Choosing moments to bound the energy of the cation of 2-pyridone in the Hubbard model

The neutral parent is C₅H₅NO, with the SMILES O=C1C=CC=CN1. Its seven heavy atoms, numbered in that order, have one π orbital each, and the seven bonds are 1–2–…–7 and 2–7. The Hamiltonian is H = −t Σ hᵢⱼ + Σ εᵢnᵢ + U Σ nᵢ↑nᵢ↓, where hᵢⱼ = Σσ (c†ᵢσ cⱼσ + h.c.) hops along a bond. Here t = 1 and U = 4, so energies are in units of t. The site energy εᵢ is −1 on oxygen 1, −3.5 on nitrogen 7, and 0 elsewhere.

E₀ is the lowest energy of this finite lattice model with seven π electrons. Which of nine families of constraints raise a lower bound on it most?

Bounds are rounded outwards (lower ones down, upper ones up), and in the table of candidates, shares between 1.5% and 2% are rounded down. Unless stated otherwise, gaps and percentages come from the printed numbers.

The Hückel levels are −4.055, −1.774, −1.491, −0.670, 0.494, 1.138 and 1.857, so seven free electrons leave an open shell, with one in the orbital at −0.670, at a total of −15.31. With the interaction, the best determinant found gives E₀ ≤ −8.427, and a Lanczos vector of spin 1/2 over 1225 determinants gives E₀ ≤ −9.274. Their difference, 0.847, serves as the correlation energy.

A ground state chosen with total Sᶻ = ½ makes the matrix ⟨A†B⟩ positive semidefinite for A, B in any list of operators, and has ⟨A†(Σnᵢ − 7)⟩ = ⟨A†(Sᶻ − ½)⟩ = 0, so the least ⟨H⟩ under these conditions is a lower bound. The first list has 1, cᵢσ, nᵢ, nᵢ↑nᵢ↓, cᵢ↑cᵢ↓, the spins Sᵢ and their adjoints. There are 294 unknown moments, and the bound is −13.221. No state has the optimal moments found. They make atom 2 empty, single and double with probabilities p₀ = 0.000, p₁ = 1.000 and p₂ = 0.000, for which Cauchy–Schwarz limits √(⟨h₁₂⟩² + ⟨h₂₃⟩² + ⟨h₂₇⟩²) to √(8p₁)(√p₀ + √p₂) = 0.00, yet they have √(1.270² + 1.045² + 1.045²) = 1.95.

At atom 2 the equations of motion are
  [c₂↑, H] = −c₁↑ − c₃↑ − c₇↑ + 4n₂↓c₂↑,
  [n₂↓c₂↑, H] = 4n₂↓c₂↑ − (n₂↓c₁↑ − S⁻₂c₁↓ + c†₁↓c₂↑c₂↓) − (n₂↓c₃↑ − S⁻₂c₃↓ + c†₃↓c₂↑c₂↓) − (n₂↓c₇↑ − S⁻₂c₇↓ + c†₇↓c₂↑c₂↓).
They suggest some of these nine candidates, each taken together with adjoints, spin-rotated images and i ↔ j:
- Hubbard operators: nᵢ↓cᵢ↑ on the 7 atoms
- bond hops: c†ᵢσ cⱼσ′ on the 7 bonds
- spin-dressed electrons: Sᶻᵢcⱼ↑ + S⁻ᵢcⱼ↓ on the 7 bonds
- charge-dressed electrons: nᵢcⱼ↑ on the 7 bonds
- spin-3/2 operators: S⁺ᵢcⱼ↓ on the 7 bonds
- spin twists: Sᵢ×Sⱼ on the 7 bonds
- distant hops: c†ᵢσ cₖσ′ on the 8 pairs i, k two bonds apart
- distant pairs: cᵢσ cₖσ′ on the 8 pairs i, k two bonds apart
- two-site density matrices: ρ ⪰ 0 on the 7 bonds

Each round tries every candidate left. The table gives the share of the remaining gap that it closes, and the best is kept. A row ends when its family is kept. Nothing tried in round 5 reaches 2%, so we stop there. Figures for sets whose bounds aren't printed use unrounded values.

candidate | round 1 | round 2 | round 3 | round 4 | round 5
Hubbard operators | 87%
bond hops | 82% | 6% | 6% | 5% | <0.1%
spin-dressed electrons | 0% | 56%
charge-dressed electrons | 54% | 22% | 19%
spin-3/2 operators | 0% | 3% | 17% | 13%
spin twists | 0% | 0% | 1.8% | 1.5% | 0%
distant hops | 5% | 0% | 3% | 4% | 0%
distant pairs | 4% | 0% | 3% | 4% | 0%
two-site density matrices | 44% | 8% | 3% | 0.5% | 0.1%

round | added | moments | largest block | seconds for the kept set | E₀ ≥ | gap/correlation energy
1 | Hubbard operators | 420 | 20 | 0.1 | −9.805 | 63%
2 | spin-dressed electrons | 876 | 28 | 0.8 | −9.506 | 27%
3 | charge-dressed electrons | 1548 | 42 | 3.7 | −9.463 | 22%
4 | spin-3/2 operators | 2476 | 56 | 14 | −9.438 | 19%

The spin-dressed electrons work together with the Hubbard operators: they raise the bound by under 0.001 in round 1, but by 0.299 in round 2. Once the Hubbard operators are in, the gain from bond hops falls from 3.251 to 0.034. Leaving one family out of the final set multiplies its gap by 5.1 (Hubbard operators), 2.5 (spin-dressed electrons), 1.17 (charge-dressed electrons) and 1.15 (spin-3/2 operators).

Here are some uncertified moments of the optima found, beside the trial state's. Spin correlations are left out where the energy needn't fix them yet.

moment | round 1 | round 2 | round 4 | trial state
⟨n₁⟩ | 1.014 | 1.020 | 1.021 | 1.023
⟨n₂⟩ | 0.854 | 0.867 | 0.868 | 0.867
⟨n₃⟩ | 0.931 | 0.929 | 0.931 | 0.935
⟨n₄⟩ | 0.910 | 0.919 | 0.918 | 0.915
⟨n₅⟩ | 0.908 | 0.929 | 0.929 | 0.931
⟨n₁↑n₁↓⟩ | 0.053 | 0.065 | 0.065 | 0.067
⟨n₂↑n₂↓⟩ | 0.070 | 0.082 | 0.085 | 0.089
⟨n₃↑n₃↓⟩ | 0.064 | 0.076 | 0.081 | 0.091
⟨n₄↑n₄↓⟩ | 0.066 | 0.078 | 0.081 | 0.088
⟨n₅↑n₅↓⟩ | 0.064 | 0.082 | 0.086 | 0.094
⟨h₁₂⟩ | 0.978 | 0.899 | 0.855 | 0.850
⟨h₂₃⟩ | 0.934 | 0.960 | 0.979 | 0.981
⟨h₂₇⟩ | 0.912 | 0.921 | 0.931 | 0.909
⟨h₃₄⟩ | 1.079 | 1.088 | 1.091 | 1.091
⟨h₄₅⟩ | 1.054 | 1.066 | 1.078 | 1.069
⟨S₁·S₂⟩ | – | −0.266 | −0.235 | −0.230
⟨S₂·S₃⟩ | – | −0.256 | −0.239 | −0.234
⟨S₂·S₇⟩ | – | −0.176 | −0.158 | −0.148
⟨S₃·S₄⟩ | – | −0.341 | −0.315 | −0.307

The mean occupations per one-electron orbital, each rounded on its own, are:

level | round 1 | round 2 | round 4 | trial state
−4.055 | 1.901 | 1.869 | 1.871 | 1.872
−1.774 | 1.660 | 1.664 | 1.653 | 1.663
−1.491 | 1.682 | 1.722 | 1.719 | 1.735
−0.670 | 1.165 | 1.177 | 1.190 | 1.192
0.494 | 0.345 | 0.249 | 0.255 | 0.208
1.138 | 0.191 | 0.200 | 0.203 | 0.188
1.857 | 0.055 | 0.118 | 0.108 | 0.142

With the multipliers checked in interval arithmetic, the families kept give −9.438 ≤ E₀ ≤ −9.274.